Heat-bath dynamics of sequences of 3 letters with forbidden neighbours

Each site of an infinite chain holds one of a, b, c. There may be no string bc, ca or cc. A configuration's weight has a factor 3 for each a and 2 for each c. At rate 1 each site is redrawn given all the others. Bound the generator's gap Δ in equilibrium.

All bounds are rounded outwards (lower ones down, upper ones up). The percentage width comes from the printed bounds, as does the percentage after “at least”, which is rounded down.

Minus the generator is H = Σhᵢ, with projectors hᵢ = 1 − (conditional average over site i). In each context, with a dot for that site, the odds of a:b:c are
3:1:0 in a·a b·a b·b
3:1:2 in a·b
Elsewhere its value is forced.
The moves connect all fillings of 3 or more sites, so only constants are invariant.

On 2 free sites (in parentheses) between fixed ones, the nonzero blocks of H are
a(aa,ab,ba,bb,cb)a: [[6,−3,−3,0,0], [−9,15,0,−2,−4], [−9,0,12,−3,0], [0,−6,−9,19,−4], [0,−6,0,−2,8]]/12, eigenvalues 0, 1/2, 1, 3/2, 2
a(aa,ab,ac,ba,bb,cb)b: [[9,−2,−4,−3,0,0], [−6,16,−4,0,−2,−4], [−6,−2,8,0,0,0], [−9,0,0,12,−3,0], [0,−6,0,−9,19,−4], [0,−6,0,0,−2,8]]/12, characteristic polynomial x(x − 2)(48x⁴ − 192x³ + 271x² − 158x + 32), eigenvalues 0, 0.471, 0.727, 1.27, 1.53, …
a(aa,ba)c (and 3 more with this spectrum): [[1,−1], [−3,3]]/4, eigenvalues 0, 1
b(aa,ab,ba,bb)a: [[2,−1,−1,0], [−3,4,0,−1], [−3,0,4,−1], [0,−3,−3,6]]/4, eigenvalues 0, 1 (×2), 2
b(aa,ab,ac,ba,bb)b: [[9,−2,−4,−3,0], [−6,13,−4,0,−3], [−6,−2,8,0,0], [−9,0,0,12,−3], [0,−9,0,−9,18]]/12, characteristic polynomial x(x − 1)(x − 2)(12x² − 24x + 11), eigenvalues 0, (6 − √3)/6, 1, (6 + √3)/6, 2

A short certificate, checked exactly, is M = 0.62{h₁,h₂} + 0.38{h₂,h₃} + {h₁,h₃} + ΣᵢΣ_P aᵢ(P) Pᵢ ≥ 0, where h = ΣP, with one projector P for each context:
context | a₁, a₂, a₃ | 1 − Σa
a·a | 0.05, 0.5, 0.16 | 0.29
a·b | 0.3, 0.3, 0.11 | 0.29
b·a | 0.2, 0.35, 0.16 | 0.29
b·b | −0.2, 0.5, 0.41 | 0.29
The anticommutators have total weight 1 at each distance up to 2, as in H², and farther terms commute and have products ≥ 0. So the translates of M add up to at most H² − 0.29H, and Δ ≥ 0.29.

The transfer matrix on a, b, c is [[3,1,2], [3,1,0], [0,1,0]]. From x³ − 4x² − 6 = 0 its top eigenvalue is 4.321, with left vector (1, 0.4404, 0.4628) and right (1, 0.9033, 0.2090). Unrounded, these give P(aa) = 0.4645, P(ab) = 0.1399, P(ac) = 0.0647, P(ba) = 0.2046, P(bb) = 0.0616, P(cb) = 0.0647.

Upper bounds. A test function Σₓe^(ikx)uₓ gives Δ ≤ f/S, its Dirichlet form over its variance, per site. Below, [w] is 1 where the string w occurs and 0 elsewhere. For u = [b] − [c] at k = 2π/3, f sums probability × rate × |change|² over one direction of each move that contributes: (c→a) 0.06473 × 1/2 × 1; (c→b) 0.06473 × 1/6 × 4; a(b→a)a 0.1075 × 3/4 × 1; a(b→a)b 0.03236 × 1/2 × 1; b(b→a) 0.06160 × 3/4 × 1. S is the Fourier sum of the covariances at all distances, and both come from unrounded values. The best few distinct bounds from each length of string, with k the best multiple of π/2 or π/3 for each u:
u | mean | covariance at distance 0, 1, … | k | S | f | Δ ≤
[a] | 0.669 | 0.221, 0.0168, −0.0177 | π/2 | 0.2597 | 0.1754 | 0.676
[c] | 0.0647 | 0.0605, −0.00419, −0.00419 | 2π/3 | 0.06993 | 0.04315 | 0.618
[a] − [c] | 0.604 | 0.369, 0.0345, −0.0300 | π/2 | 0.433 | 0.283 | 0.654
[b] − [c] | 0.201 | 0.290, −0.0437, −0.0183 | 2π/3 | 0.3609 | 0.2185 | 0.606
[aa] | 0.465 | 0.249, 0.107, 0.00811 | 0 | 0.46246 | 0.40653 | 0.880
[ac] | 0.0647 | 0.0605, −0.00419, −0.00419 | 2π/3 | 0.06993 | 0.04315 | 0.618
[acb] | 0.0647 | 0.0605, −0.00419, −0.00419 | 2π/3 | 0.06993 | 0.04315 | 0.618
[cba] | 0.0497 | 0.0473, −0.00248, −0.00248 | 2π/3 | 0.05467 | 0.04440 | 0.813
Optimizing u on 2, 3, 4, 5, 6 sites (3, 7, 16, 35, 77 parameters, 0.07 s) gives Δ ≤ 0.412, 0.3972, 0.39616, 0.39606, 0.39605 at k = 13π/24.

Lower bounds. Let εₘ be the least nonzero level of m consecutive terms with the worst fixed boundary. Terms more than 1 apart commute, so their products are ≥ 0, and ‖h‖ ≤ 1. Squaring the block and adding its translates, as Knabe did, then gives Δ ≥ (mεₘ − 1)/(m − 1). Gosset and Mozgunov's weights j(m + 1 − j) on the terms give (ε₇ − 1/12) at m = 7. More flexibly, a semidefinite program makes Σᵢⱼhᵢhⱼ/(m − |i − j|) − γΣhᵢ/m + Y⊗1 − 1⊗Y ≥ 0 on the block, where Y acts on the excited states of m − 1 terms, within each class of strings that they connect. Over all translates Y cancels and only distant products are missing, so H² ≥ γH and Δ ≥ γ.
m | largest matrix | εₘ ≥ | that boundary | Knabe | Gosset–Mozgunov | unknowns in Y | γ | seconds
2 | 6 | 0.4711 | a…b | none | none | 6 | 0.196 | 0.04
3 | 13 | 0.4226 | a…b | 0.1339 | 0.170 | 45 | 0.376 | 0.07
4 | 29 | 0.4182 | a…b | 0.224 | 0.259 | 257 | 0.3907 | 0.1
5 | 64 | 0.4154 | a…b | 0.269 | 0.298 | 1336 | 0.3948 | 2
6 | 141 | 0.4069 | a…b | 0.288 | 0.310 | 6686 | 0.39569 | 55
7 | 311 | 0.4101 | b…b | 0.311 | 0.326 | – | not run | 0.2

What mattered at m = 5. Each version of that inequality is limited by a worst block state (uncertified), whose products at distance 0, 1, … add up to about the best γ, in units of its energy. With Y = 0 it has 16, 22, 30, 26, 6% of its energy on successive terms, whereas Y forces equal shares.
version | % of its energy in the leading contexts | products by distance | γ
Y = 0 | a·b: 61, a·a: 27, b·a: 9, b·b: 3 | 1.000, −0.749, 0.027, 0.003, 0.0001 | 0.280
no products beyond distance 1 | a·b: 60, a·a: 28, b·a: 9, b·b: 3 | 1.000, −0.710 | 0.289
full | a·b: 62, a·a: 26, b·a: 9, b·b: 3 | 1.000, −0.646, 0.038, 0.003, 0.0002 | 0.3948

So 0.39569 ≤ Δ ≤ 0.39605, a width of 0.091% of the upper bound. The level ε₇ exceeds Δ by at least 3.5%.